Order of two Bloch levels at M in a hexagonal lattice with space group P6/mmm

A particle in the infinite continuum has H = −∇² + V, with

V = −0.4 C₁
C₁ = [cos x + cos y + cos(x − y)] cos z

The coordinates are the phases bᵢ·r of the cell's reciprocal basis, so ∇² = ∂x² + ∂x∂y + ∂y² + 0.25∂z², with energies in units of ħ²b₁²/2m. Reciprocal vectors G = (h, j, l) have integer entries, and |G|² = h² + hj + j² + 0.25l².

At Bloch vector k = (1/2, 0, 0), sector A is even under (x, y, z) → (x, y, −z), and odd under (−x, −x + y, z) and (−x, −y, −z). Sector B is even under (−x, −x + y, z), (x, y, −z) and (x, x − y, −z). Bound their lowest levels, E_A and E_B, and Δ = E_B − E_A.

Bounds are rounded outwards (lower ones down, upper ones up). Percentages, and bounds on Δ for this V, come from the printed numbers.

Term by term, V ≥ v = −(0.4×3) = −1.2.

Sector A has symmetrized waves of kinetic energy 0.25, 0.5, 1.25, …, of which nine are needed.

function | kinetic energy t | mean square
f₁ = sin(x/2) | 0.25 | 1/2
f₂ = sin(x/2) cos z | 0.5 | 1/4
f₃ = sin(x/2) cos 2z | 1.25 | 1/4
f₄ = sin(3x/2 − y) + sin(x/2 + y) | 1.75 | 1
f₅ = sin(3x/2 − y) cos z + sin(x/2 + y) cos z | 2 | 1/2
f₆ = sin(3x/2) | 2.25 | 1/2
f₇ = sin(3x/2) cos z | 2.5 | 1/4
f₈ = sin(3x/2 − y) cos 2z + sin(x/2 + y) cos 2z | 2.75 | 1/2
f₉ = sin(3x/2) cos 2z | 3.25 | 1/4

C₁f₁ = −(1/2) f₂ + (1/2) f₅ + (1/2) f₇
Vf₁ = 0.2 f₂ − 0.2 f₅ − 0.2 f₇
C₁f₂ = −(1/4) f₁ − (1/4) f₃ + (1/4) f₄ + (1/4) f₆ + (1/4) f₈ + (1/4) f₉
Vf₂ = 0.1 f₁ + 0.1 f₃ − 0.1 f₄ − 0.1 f₆ − 0.1 f₈ − 0.1 f₉

So f₁ has energy θ = 0.25, and squared couplings (after normalization) w₂ = 0.2²/2 = 0.02, w₅ = 0.2² = 0.04 and w₇ = 0.2²/2 = 0.02. Orthogonal to f₁ and f₂, H ≥ t + v ≥ 1.25 − 1.2 = 0.05. So E = 0.011 is a lower bound if the Schur complement of H − E on f₁ and f₂ is nonnegative. Each other function lowers that by at most the product of its couplings over t + v − E, which leaves 1/2 × [[a, b], [b, c]], with
a = 0.239 − 0.04/0.789 − 0.02/1.289 ≥ 0.1727
c = 0.2445 − 0.005/0.039 − 0.02/0.539 − 0.01/1.039 − 0.01/1.539 − 0.005/2.039 ≥ 0.0606
b = 0.1
As a > 0 and ac ≥ b², E_A ≥ 0.011. From above, f₁ + u f₂ has energy (0.25 + 0.2 u + 0.25 u²)/(1 + 0.5 u²), and u = −0.64 gives E_A ≤ 0.187.

Sector B starts at t = 0.25, 0.5, 0.75, …, of which ten are needed.

function | t | mean square
g₁ = cos(x/2) | 0.25 | 1/2
g₂ = cos(x/2) cos z | 0.5 | 1/4
g₃ = cos(x/2 − y) cos z | 1 | 1/4
g₄ = cos(x/2) cos 2z | 1.25 | 1/4
g₅ = cos(3x/2 − y) + cos(x/2 + y) | 1.75 | 1
g₆ = cos(3x/2 − y) cos z + cos(x/2 + y) cos z | 2 | 1/2
g₇ = cos(3x/2) cos z | 2.5 | 1/4
g₈ = cos(3x/2 − y) cos 2z + cos(x/2 + y) cos 2z | 2.75 | 1/2
g₉ = cos(3x/2 − 2y) + cos(x/2 − 2y) | 3.25 | 1
g₁₀ = cos(3x/2 − 2y) cos 2z + cos(x/2 − 2y) cos 2z | 4.25 | 1/2

C₁g₁ = (1/2) g₂ + g₃ + (1/2) g₆ + (1/2) g₇
Vg₁ = −0.2 g₂ − 0.4 g₃ − 0.2 g₆ − 0.2 g₇
C₁g₃ = (1/2) g₁ + (1/2) g₄ + (1/4) g₅ + (1/4) g₈ + (1/4) g₉ + (1/4) g₁₀
Vg₃ = −0.2 g₁ − 0.2 g₄ − 0.1 g₅ − 0.1 g₈ − 0.1 g₉ − 0.1 g₁₀

Here θ = 0.25, and w₂ = 0.2²/2 = 0.02, w₃ = 0.4²/2 = 0.08, w₆ = 0.2² = 0.04 and w₇ = 0.2²/2 = 0.02. Keeping g₁ and g₃, with E = −0.723 below 0.5 − 1.2:
a = 0.973 − 0.02/0.023 − 0.04/1.523 − 0.02/2.023 ≥ 0.0672
c = 0.8615 − 0.02/0.773 − 0.02/1.273 − 0.01/2.273 − 0.02/2.773 − 0.01/3.773 ≥ 0.8056
b = −0.2
As a > 0 and ac ≥ b², E_B ≥ −0.723. From above, g₁ + u g₃ has energy (0.25 − 0.4 u + 0.5 u²)/(1 + 0.5 u²), and u = 0.47 gives E_B ≤ 0.156.

So far −0.91 ≤ Δ ≤ 0.145, which leaves the order open. Now let P project on a sector's n functions of least kinetic energy, listed above or not. Ritz's upper bound ignores the rest. Schur's lower bound keeps the couplings to them, but lowers V to −1.2 among them. Aronszajn's lowers W = V + 1.2 ≥ 0 to WP(PWP)⁻¹PW, and also bounds the second level, which Temple's inequality needs.

sector | n | Ritz (upper) | Schur | Aronszajn | Temple | (upper − best lower)/splitting | time
A | 1 | 0.25 | −0.73 | −0.71 | no bound | 716% | 4 ms
A | 3 | 0.185 | 0.094 | 0.103 | −0.193 | 61% | 4 ms
A | 8 | 0.1539 | 0.1508 | 0.1509 | 0.1377 | 2.2% | 4 ms
A | 18 | 0.15224 | 0.15206 | 0.15207 | 0.15013 | 0.13% | 5 ms
A | 42 | 0.15210416 | 0.15210347 | 0.15210348 | 0.15208710 | 0.00051% | 7 ms
B | 1 | 0.25 | −0.73 | −0.71 | no bound | 716% | 5 ms
B | 3 | 0.16 | −0.36 | −0.30 | no bound | 343% | 6 ms
B | 7 | 0.067 | −0.029 | −0.014 | −0.317 | 60% | 5 ms
B | 16 | 0.0198 | 0.0174 | 0.0175 | −0.0050 | 1.7% | 5 ms
B | 37 | 0.017981 | 0.017949 | 0.017950 | 0.017328 | 0.023% | 8 ms
B | 82 | 0.01795367 | 0.01795364 | 0.01795364 | 0.01795268 | 2.2×10⁻⁵% | 16 ms

Hence −0.13415052 ≤ Δ ≤ −0.13414981, and B is lower. Among all the levels at this k (uncertified), E_A is band 2 and E_B is band 1.

First-order perturbation theory gives Δ = 0, missing the splitting. Second order gives 0.25 − 0.02/0.25 − 0.04/1.75 − 0.02/2.25 ≈ 0.1383 for A, which is provably too low, by about 10% of |Δ|. For B it gives 0.25 − 0.02/0.25 − 0.08/0.75 − 0.04/1.75 − 0.02/2.25 ≈ 0.0316, which is provably too high, by about 10% of |Δ|.

With λV in place of V, the two unrounded second-order sums predict Δ ≈ −0.1067 λ².

λ | predicted | certified Δ
−1 | −0.107 | [−0.135, −0.134]
0.25 | −0.00667 | [−0.00691, −0.00690]
0.5 | −0.0267 | [−0.0300, −0.0299]
1 | −0.107 | [−0.135, −0.134]
2 | −0.427 | [−0.492, −0.491]
4 | −1.71 | [−1.41, −1.40]